The one-dimensional soft-Coulomb model of [He–H–Li–H]³⁺

Four electrons on a continuous line repel by w(r) = 1/√(r² + 2.25), in atomic units. Fixed nuclei of charges 2, 1, 3 and 1 at x = −2.25, −0.75, 0.75 and 2.25 attract each with v(x) = −2/√((x + 2.25)² + 2.25) − 1/√((x + 0.75)² + 2.25) − 3/√((x − 0.75)² + 2.25) − 1/√((x − 2.25)² + 2.25). E is the lowest singlet, and E′ the lowest triplet. Nuclear repulsion is not included.

Bounds, including those on v and orbital energies, are rounded outwards (lower ones down, upper ones up). Gaps come from the printed numbers.

Cutting the line at ±10 with Neumann conditions can only lower E, and v ≥ −0.718 outside. With one, two, three or four electrons out there, their repulsion dropped and the rest bounded as below, the energy is at least −7.912 − 0.718 = −8.630, −5.977 − 2 × 0.718 = −7.413, −3.251 − 3 × 0.718 = −5.405 or −4 × 0.718 = −2.872. So a lower bound for |x| < 10 holds on the whole line, up to −8.630.

At the nuclei, v(−2.25) = −4/3 − 1/√4.5 − 3/√11.25 − 1/√22.5 = −2.910, v(−0.75) = −2/√4.5 − 2/3 − 3/√4.5 − 1/√11.25 = −3.322, v(0.75) = −2/√11.25 − 1/√4.5 − 2 − 1/√4.5 = −3.539 and v(2.25) = −2/√22.5 − 1/√11.25 − 3/√4.5 − 2/3 = −2.801. Inside the cuts, orbitals 1 to 4 have energies of at least −3.251, −2.742, −2.270, −1.835. Dropping w gives E ≥ −2 × 3.251 − 2 × 2.742 = −11.986.

A preliminary trial state gives E ≤ −9.43. Bazley's inequality w ≥ P[P(w + c)⁻¹P]⁻¹P − c holds for any projection P and shift c > 0. If P keeps the orbital products with energy under the cutoff −9.43 + 6c, all others stay at or above −9.43, and a finite matrix gives the bound. Projected singly, the pairs in the orbitals (1,1,2,2), even or odd under exchange, would trade means for harmonic means:
pair | number | ⟨w⟩ | 1/⟨1/(w + 0.1)⟩ − 0.1
(1,1) even | 1 | 0.538 | 0.514
(1,2) odd | 3 | 0.456 − 0.068 ≈ 0.388 | 0.365
(1,2) even | 1 | 0.456 + 0.068 ≈ 0.524 | 0.496
(2,2) even | 1 | 0.443 | 0.391
First order is about −11.986 + 0.538 + 3 × 0.388 + 0.524 + 0.443 ≈ −9.317. The cutoff −8.83 keeps 75 singlets and gives −9.434. The best trial state's main configurations in the first eight orbitals have these uncertified weights.
orbitals | energy | in that matrix's lowest state | in the best trial state
(1,1,2,2) | −2 × 3.251 − 2 × 2.742 = −11.986 | 0.8721 | 0.8707
(1,1,2,4) | −2 × 3.251 − 2.742 − 1.835 = −11.079 | 0.0654 | 0.0660
(1,2,2,3) | −3.251 − 2 × 2.742 − 2.270 = −11.005 | 0.0459 | 0.0464
(1,1,3,3) | −2 × 3.251 − 2 × 2.270 = −11.042 | 0.0076 | 0.0077
(1,1,2,3) | −2 × 3.251 − 2.742 − 2.270 = −11.514 | 0.0073 | 0.0073
(1,2,3,3) | −3.251 − 2.742 − 2 × 2.270 = −10.533 | 0.0003 | 0.0003
(1,2,3,4) | −3.251 − 2.742 − 2.270 − 1.835 = −10.098 | 0.0002 | 0.0002
all others | – | 0.0012 | 0.0014

Rayleigh–Ritz with walls at ±10 gives upper bounds, and gaps are relative to w's effect, 2.56.
c | cutoff | Neumann states | lower | upper | gap | time
0.1 | −8.83 | 75 | −9.4333 | −9.4303 | 0.12% | 0.10 s
0.3 | −7.63 | 251 | −9.43135 | −9.43071 | 0.025% | 0.19 s
0.7 | −5.23 | 1378 | −9.430866 | −9.430795 | 0.0028% | 1.7 s
So −9.430866 ≤ E ≤ −9.430795. Removing electrons in turn (the least spin is lowest, by Lieb–Mattis) leaves [He–H–Li–H]⁴⁺ in [−7.91149, −7.91144], costing 1.519305 to 1.519426, then [He–H–Li–H]⁵⁺ in [−5.97639, −5.97638], costing 1.93505 to 1.93511, then [He–H–Li–H]⁶⁺ in [−3.25060, −3.25059], costing 2.72578 to 2.72580.

The same method encloses the other state.
state | bound without w (inside the cuts) | main orbitals and weight | lower | upper | minus E
lowest triplet | −11.514 | (1,1,2,3), 87% | −9.12155 | −9.12130 | [0.309245, 0.309566]

Moving the four nuclei gives:
spacings | nuclear repulsion | that plus E | E′ − E
0.5, 0.5, 0.5 | 8w(0.5) + 7w(1) + 2w(1.5) = 9.8854 | [−1.00048, −1.00008] | [0.45485, 0.45571]
1, 1, 1 | 8w(1) + 7w(2) + 2w(3) = 7.8339 | [−2.38076, −2.38046] | [0.39925, 0.40064]
1.5, 1.5, 1.5 | 8w(1.5) + 7w(3) + 2w(4.5) = 6.27986997 | [−3.150997, −3.150925] | [0.309245, 0.309566]
2, 2, 2 | 8w(2) + 7w(4) + 2w(6) = 5.1620 | [−3.53611, −3.53562] | [0.21695, 0.21804]
3, 3, 3 | 8w(3) + 7w(6) + 2w(9) = 3.7362 | [−3.81914, −3.81834] | [0.09411, 0.09586]
The total falls at each step outwards.